Dicke model of 4 qubits with a direct dipole coupling

N = 4 qubits with Pauli matrices X, Y, Z couple to an untruncated mode through q = a + a† and y = ΣXᵢ/√N. In units of a's quantum,
H = a†a + 0.25ΣZᵢ + 0.6qy + 0.25y².
Enclose the ground energy E over all spin sectors, and ⟨q²⟩.

Bounds are rounded outwards (lower ones down, upper ones up), and product states' energies are rounded up. Gaps come from the printed numbers.

With |A|² = A†A, a†a = |a − a†|²/4 + q²/4 − 1/2, so the commuting coordinates x = (q, y) have the potential xᵀKx/4, with K = [1, 1.2; 1.2, 1]. The qubits' splitting is Δ = 0.5. If their total spin were an oscillator (Holstein–Primakoff), the squared frequencies would be the eigenvalues of diag(1, 0.5)(K + diag(0, 0.5)), so z² − 1.75z + 0.03 = 0 and z ≈ 0.0173, 1.73. The unrounded roots estimate E as (Σ√z − 1.5)/2 − 1 ≈ −1.026. A product state with ⟨X⟩ = 0.689, and each mode in its best Gaussian state, gives E ≤ −0.802. Ritz's method on 405 permutation-symmetric states about ⟨X⟩ = 0 gives E ≤ −1.014, a gain of C ≈ 0.212.

From below, subtract |A|²/4 for one operator A on each mode and each qubit, as if the ground state were a Gaussian in x.
For a: A = (a − a†) + 0.86q + 0.88y. Its commutator leaves (0.86 − 1)/2 = −0.07.
For a qubit: A = −icY + 0.73(X − y/√4) + (0.5q + 0.86y)/√4. Its own X has the weight 0.73 + (0.86 − 0.73)/4 = 0.7625, so c = 0.5/0.7625 ≈ 0.65574 makes the commutator supply 0.25Z. In the sum over the group, Σ(X − y/√N)² = N − y² and its cross terms cancel, so the group costs 4(c² + 0.73²)/4 ≤ 0.963.
Let W's rows be the linear forms in x that end each A. What is left of K is
K + diag(0, 0.73²) − WᵀW = [0.0104, 0.0132; 0.0132, 0.0189].
That is positive semidefinite, with the nonzero pivots 0.010, 0.0021, so E ≥ −0.07 − 0.963 = −1.033.

With more digits, and with parts of W left out:
restriction | lower bound | gap/C | time
no x in the mode's A (adiabatic) | −1.334 | 1.5 | 10 ms
W diagonal | −1.540 | 2.5 | 10 ms
no q in the qubits' A | −1.134 | 0.57 | 10 ms
no y in the mode's A | −1.249 | 1.1 | 9 ms
no restriction | −1.029 | 0.071 | 9 ms
The oscillator estimate lies inside the enclosure.

Re-optimized squares give H + 0.05q² ≥ −0.92 and H − 0.01q² ≥ −1.061. Subtracting E ≤ −1.014 and dividing shows 1.88 ≤ ⟨q²⟩ ≤ 4.7 in the ground state, where a's vacuum has 1.

With one thing changed, and C taken afresh in each row:
change | product state's ⟨X⟩ | its energy | oscillator estimate | E | gap/C
mode–qubit couplings × 0.25 | 0 | −0.7500 | −0.8241 | [−0.8208, −0.8192] | 0.023
× 0.5 | 0 | −0.7500 | −0.8472 | [−0.8453, −0.8437] | 0.017
× 0.75 | 0 | −0.7500 | −0.8949 | [−0.8965, −0.8944] | 0.015
× 1.5 | 0.98 | −2.340 | unstable | [−2.419, −2.352] | 5.6
× 2 | 0.995 | −4.8099 | unstable | [−4.8492, −4.8126] | 14
each N × 4 | 0.1 | −3.7500 | −4.0261 | [−4.0272, −4.0208] | 0.024
each N × 20 | 0 | −19.7500 | −20.0261 | [−20.0263, −20.0245] | 0.0066